Stark shift of thioformamide at 80 kV/cm

Treat thioformamide (SMILES NC=S) as a rigid rotor with principal axes a, b and c, ignoring nuclear spin. Its calculated dipole (B3LYP/def2-SVPD) is 4.41 D along the a axis and 0.22 D along the b axis. With no angular momentum about the field, a state is a function of the field's direction n = (x, y, z) in the frame (a, b, c). In GHz, with its rounded rotational constants, a coupling of 0.5034 per D·kV/cm and L = −i n×∇ on the unit sphere,

H = 62.3 L_x² + 6.03 L_y² + 5.5 L_z² − 178x − 9y.

Bound its lowest eigenvalue E, and how well 80 kV/cm orients the dipole. All claims are about this model, not about experiment.

Bounds, including derived ones and any figure marked "at least", are rounded outwards (lower ones down, upper ones up), and the field term's minimum is rounded down. Gaps and percentages come from the printed bounds.

The field term alone gives E ≥ −178.228. To use the kinetic energy, take Barta's bound E ≥ min Hψ/ψ with ψ = exp(k·n). The linear part of this local energy is (11.53k_x − 178)x + (67.8k_y − 9)y, when k_z = 0, and the rest is −62.3(n×k)_x² − 6.03(n×k)_y² − 5.5(n×k)_z². Cancelling the linear part, with k ≈ (15.4, 0.133, 0), proves E ≥ −1439, worse than before. The better choice k = (3.6, 0.08, 0) has

Hψ/ψ ≈ −136.492x − 3.576y − 0.035x² + 3.168xy − 71.28y² − 78.548z².

Add 78.55(x² + y² + z² − 1), which is zero, and complete the squares:

78.51(x + 0.02017y − 0.8692)² + 7.238(y − 0.05681)² + 0.00248z² − 137.894.

Done in exact fractions, this gives E ≥ −137.90.

From above, k = (3.9, 0.09, 0) has |⟨n⟩| = coth 2|k| − 1/(2|k|) = 0.87182933, with |k| = 3.9010383, and energy (0.87182933/3.9010383)(5.765·3.9² + 33.9·0.09² − 178·3.9 − 9·0.09). Hence E ≤ −135.667.

For a convergent ladder, keep the spherical harmonics up to J, and within the rest replace the field term by its minimum, about −178.228. That lowers H and leaves only shell J + 1 coupled; higher shells lie above 5.5(J + 2)(J + 3) − 178.228. At J = 0 the coupled levels solve E = −178²/[3(−166.7 − E)] − 9²/[3(−110.4 − E)], the rest of shell 1 lies at −109.9, and the bound is the least of all these.

J | lower | Ritz (upper) | gap/|E| | time
0 | −216 | 0 | 159% | 8 ms
1 | −198 | −97 | 74% | 4 ms
2 | −171 | −125 | 34% | 4 ms
3 | −143.1 | −133.6 | 7.0% | 4 ms
4 | −136.18 | −135.44 | 0.55% | 6 ms
5 | −135.743 | −135.699 | 0.032% | 8 ms
6 | −135.7226 | −135.7207 | 0.0014% | 8 ms
7 | −135.72188 | −135.72182 | 4.4×10⁻⁵% | 10 ms
8 | −135.72187 | −135.72186 | 7.4×10⁻⁶% | 20 ms

So the exponentials miss E by 1.6% from below and 0.040% from above, and the ladder passes them at J = 4 and J = 5. Second-order perturbation theory, −(178²/11.53 + 9²/67.8)/3 = −916, is too low by at least 780. Harmonic libration about the field, with quanta 44.28 and 46.91, gives half their sum less 178.228, or −132.6, too high by at least 3.1. Taken alone, the dipole along a gives [−135.64, −135.63] and the dipole along b gives [−0.39719, −0.39718]; their sum is too low by at least 0.30.

E is concave in the field, and its slope against the relative field is −√(178² + 9²)⟨cos⟩, for the angle between dipole and field. At 79.2 and 80.8 kV/cm it is at least −134.1681 and −137.2769, against at most −135.7218 midway. So (−134.1681 + 135.7218)/0.01 ≤ √(178² + 9²)⟨cos⟩ ≤ (−135.7218 + 137.2769)/0.01, and for thioformamide ⟨cos⟩ lies in [0.87175, 0.87254]. The last Ritz state has ⟨n⟩ = (0.872, 0.02, 0), uncertified, for a dipole along (0.999, 0.05, 0). The next eigenvalue of this H, 11.53 above E without a field, lies in [−51.85111, −51.85090] by the last row's matrices, which is 83.8707 to 83.8710 above it.

Gaps and ratios use the printed bounds unless stated. Intermediate decimals and uncertified values are each rounded from full precision. The comparisons with E use the table's best bounds, which are tighter than the worked exponentials'.